Bounds on the lowest ²B₂ and ⁴B₂ levels of LiHe₂⁴⁺ (isosceles triangle with apex angle 90°, R = 0.6 bohr)

Three electrons move in the continuum around fixed nuclei: He(1) and He(2) are each a distance R from Li, at an angle of 90°, where R = 0.6. In atomic units Ĥ = h₁ + h₂ + h₃ + 1/r₁₂ + 1/r₁₃ + 1/r₂₃, with h = −∇²/2 − 2/r_He(1) − 3/r_Li − 2/r_He(2). Energies omit the nuclear repulsion, 2·6/0.6 + 4/0.8485 ≈ 24.714. The point group is C2v, with He(1) at (0, 0.42, −0.18), Li at (0, 0, 0.24) and He(2) at (0, −0.42, −0.18). In each of the sectors ²B₂ (transforming like y) and ⁴B₂, the levels are E₀ ≤ E₁ ≤ …, with each multiplet counted once. Enclose E₀.

Bounds are rounded outwards (lower ones and ρ down, upper ones up). Percentage gaps come from the printed numbers.

The simplest bound unites the centres. With the hydrogen-like g_A = −∇²/2 − 7/r_A, h = (2/7)g_He(1) + (3/7)g_Li + (2/7)g_He(2), so dropping the repulsion and filling each g's shells gives at least −55.125 for doublets (1s² 2s) and −36.75 for quartets (1s 2s 2p). The states of h below −1.16 are counted by the eigenvalues above 1 of its Birman–Schwinger kernel. Expanding that in 1950 Sturmians, with a bound on the rest, shows that eigenvalue number 31 is at most 0.941, so there are only 30: 13×a₁ + 7×b₂ + 7×b₁ + 3×a₂. Gaussian orbitals |i⟩ approximate those, and 5×a₁ + 2×b₂ + a₂ + 2×b₁ more allow for correlation. Bounds on their residuals prove h ≥ Σ eᵢ|i⟩⟨i| − 1.16(1 − P), where P projects on all 40. These are the main ones used below, with their radius about the centre of charge, their mean inverse distance from each kind of centre (which shows where they sit) and their e:

orbital | √⟨r²⟩ | ⟨1/r_He(1)⟩ | ⟨1/r_Li⟩ | e
1a₁ | 0.501 | 1.91 | 3.07 | −11.391
1b₂ | 0.806 | 1.89 | 1.45 | −6.393
2a₁ | 0.833 | 1.50 | 1.81 | −5.905
1b₁ | 0.992 | 1.14 | 1.28 | −4.885
3a₁ | 1.4 | 0.89 | 1.13 | −4.074
4a₁ | 1.5 | 0.90 | 0.83 | −2.919
2b₂ | 1.6 | 0.84 | 0.82 | −2.866
1a₂ | 1.6 | 0.76 | 0.74 | −2.693
3b₂ | 1.9 | 0.75 | 0.68 | −2.680
5a₁ | 1.8 | 0.71 | 0.74 | −2.616
4b₂ | 3.1 | 0.46 | 0.46 | −1.587

Without repulsion a configuration has its bare energy, the sum of its e. Bazley's projection restores part of the repulsion: by Cauchy–Schwarz, 1/r₁₂ is at least the operator that is (Q r₁₂ Q)⁻¹ on a set Q of orbital pairs and 0 elsewhere. One use of it is to split Ĥ into pairs, as half the sum of hᵢ + hⱼ + 2/rᵢⱼ. Each term is then above −15.560 (³B₂) as a triplet and −19.194 (¹A₁) as a singlet. That gives (3/4)(−15.560 − 19.194) ≥ −26.066 for doublets, which have on average 3/2 pairs of each kind, and (3/2)(−15.560) ≥ −23.340 for quartets, whose three pairs are all triplets. With the three projected repulsions kept together, a state with an electron outside P is only known to lie above the other two electrons' bound plus that electron's −1.16. That is a ceiling on the bounds, at −20.926 − 1.16 = −22.086 for doublets and −16.647 − 1.16 = −17.807 for quartets. With all pairs in Q, the sectors with the lowest bounds are:

sector | lowest configuration | bare | configurations | E₀ ≥
²B₂ | (1a₁)² 1b₂ | −11.391 − 11.391 − 6.393 = −29.175 | 5325 | −24.926
²A₁ | (1a₁)² 2a₁ | −11.391 − 11.391 − 5.905 = −28.687 | 5790 | −24.474
²B₁ | (1a₁)² 1b₁ | −11.391 − 11.391 − 4.885 = −27.667 | 5325 | −23.755
²A₂ | (1a₁)² 1a₂ | −11.391 − 11.391 − 2.693 = −25.475 | 4880 | −22.345
⁴B₂ | 1a₁ 1b₂ 2a₁ | −11.391 − 6.393 − 5.905 = −23.689 | 2487 | −20.479
⁴A₂ | 1a₁ 1b₂ 1b₁ | −11.391 − 6.393 − 4.885 = −22.669 | 2362 | −19.638
⁴B₁ | 1a₁ 2a₁ 1b₁ | −11.391 − 5.905 − 4.885 = −22.181 | 2487 | −19.178
⁴A₁ | 1a₁ 2a₁ 3a₁ | −11.391 − 5.905 − 4.074 = −21.370 | 2544 | −18.746

The next bare energies in ²B₂ are (1a₁)² 2b₂ at −25.648, (1a₁)² 3b₂ at −25.462 and (1a₁)² 4b₂ at −24.369. The next bare energies in ⁴B₂ are 1a₁ 1b₂ 3a₁ at −21.858, 1a₁ 1b₂ 4a₁ at −20.703 and 1a₁ 1b₂ 5a₁ at −20.400. With Q limited to pairs of the lowest orbitals (30 s in all), the ceiling and the first two levels' bounds are:

orbitals | ²B₂ ceiling | E₀ ≥ | E₁ ≥ | ⁴B₂ ceiling | E₀ ≥ | E₁ ≥
2 | −22.345 | −25.403 | −24.052 | −18.457 | −22.671 | −20.840
3 | −22.313 | −25.365 | −24.020 | −17.922 | −20.837 | −20.758
4 | −22.305 | −25.357 | −24.012 | −17.922 | −20.837 | −20.758
6 | −22.263 | −25.286 | −23.970 | −17.901 | −20.718 | −19.417
9 | −22.258 | −25.238 | −22.713 | −17.881 | −20.682 | −19.381
13 | −22.249 | −25.228 | −22.703 | −17.880 | −20.658 | −19.372
30 | −22.229 | −25.187 | −22.671 | −17.867 | −20.628 | −19.328
35 | −22.209 | −25.131 | −22.640 | −17.857 | −20.572 | −19.307
40 | −22.086 | −24.926 | −22.488 | −17.807 | −20.479 | −19.213

For a normalized ψ of K symmetrized correlated Gaussians, λ = ⟨Ĥ⟩ is an upper bound and r = (Ĥ − λ)ψ is the residual. If λ < ρ ≤ E₁, then (Ĥ − E₀)(Ĥ − ρ) ≥ 0, which gives Temple's E₀ ≥ λ − ‖r‖²/(ρ − λ). Even with half its kinetic energy, h is certified to stay above −16.3. So with T the electrons' kinetic energy and any s > 0, Ĥ + c ≥ (T + s)/2 for c = 48.9 + s/2. Dividing the product by Ĥ + c discounts the residual's short wavelengths, and gives the weighted bound E₀ ≥ λ − μ(ρ + c)/(ρ − λ) for a certified μ ≥ 2⟨r|(T + s)⁻¹|r⟩. Both norms are rounded up far enough to cover the rounding of λ.

²B₂ has ρ = −22.488, s = 10 and c = 53.9:

K | λ | ‖r‖² | μ | Temple's bound | weighted bound | seconds
4 | −24.472 | 42.9 | 0.433 | −46.1 | −31.328 | 0.2
8 | −24.634 | 35.2 | 0.213 | −41.1 | −27.752 | 0.5
16 | −24.702 | 24.4 | 0.0935 | −35.8 | −26.029 | 1.3
32 | −24.735 | 14.0 | 0.0296 | −30.97 | −25.149 | 4.2
64 | −24.745 | 7.80 | 0.00848 | −28.21 | −24.864 | 14
128 | −24.7485 | 4.13 | 0.00207 | −26.58 | −24.7773 | 53
256 | −24.74919 | 2.00 | 0.000533 | −25.634 | −24.75660 | 210

In the last row ρ − λ = 2.26119, so the weighted bound subtracts 0.000533·31.412/2.26119 ≤ 0.00741.

⁴B₂ has ρ = −19.213, s = 10 and c = 53.9:

K | λ | ‖r‖² | μ | Temple's bound | weighted bound | seconds
4 | −20.017 | 43.0 | 0.602 | −73.5 | −45.990 | 0.2
8 | −20.239 | 32.2 | 0.277 | −51.7 | −29.604 | 0.6
16 | −20.360 | 21.1 | 0.118 | −38.8 | −23.929 | 1.6
32 | −20.407 | 15.0 | 0.0381 | −33.0 | −21.514 | 4.7
64 | −20.421 | 8.13 | 0.0106 | −27.16 | −20.726 | 14
128 | −20.4255 | 4.36 | 0.00305 | −24.03 | −20.5128 | 51
256 | −20.4265 | 2.07 | 0.000632 | −22.14 | −20.4446 | 210

In the last row ρ − λ = 1.2135, so the weighted bound subtracts 0.000632·34.687/1.2135 ≤ 0.0181.

Here are the lower bounds together. In brackets is each one's gap to the best upper bound, relative to the ionization energy (the ion's ground energy, from a separate trial function, less this level's upper bound: −20.809 + 24.749 = 3.940 for ²B₂) and the mean electron repulsion (3.102 for ⁴B₂).

method | ²B₂ | ⁴B₂
united centres | −55.125 (771%) | −36.75 (526%)
bare | −29.175 (112%) | −23.689 (105%)
pairs | −26.066 (33%) | −23.340 (94%)
Bazley, 40 orbitals | −24.926 (4.5%) | −20.479 (1.7%)
Temple | −25.634 (22%) | −22.14 (55%)
weighted | −24.75660 (0.19%) | −20.4446 (0.58%)
E₀ ∈ | [−24.75660, −24.74919] | [−20.4446, −20.4265]

⁴B₂ − ²B₂ is in [4.30459, 4.33010], and the first row whose bound on ⁴B₂ proves that order is "bare". Adding at least 24.714 for the centres puts ²B₂ above −0.043, at least 9.179 above separated ground-state Li⁺ + He⁺ + He²⁺ (at most −(3 − 5/16)² − 2 ≤ −9.222, by a screened 1s² trial function). Adding at least 24.714 for the centres puts ⁴B₂ above 4.269, at least 12.769 above separated ground-state Li²⁺ + He⁺ + He⁺ (−9/2 − 2 − 2 = −8.5). The lowest doublet is ²B₂, as the same methods give ²A₁ ≥ −24.474, ²B₁ ≥ −23.755 and ²A₂ ≥ −22.345. The lowest quartet is ⁴B₂, as the same methods give ⁴A₂ ≥ −19.638, ⁴B₁ ≥ −19.178 and ⁴A₁ ≥ −18.746. The last trial functions have these means, which are not bounds (Σ runs over the electrons or their pairs, and equivalent centres are averaged):

state | kinetic energy | r₁₂ | Σ1/rᵢⱼ | Σ1/r_He(1) | Σ1/r_Li
²B₂ | 13.887 | 0.939 | 4.144 | 5.441 | 7.006
⁴B₂ | 14.366 | 1.14 | 3.102 | 5.012 | 5.949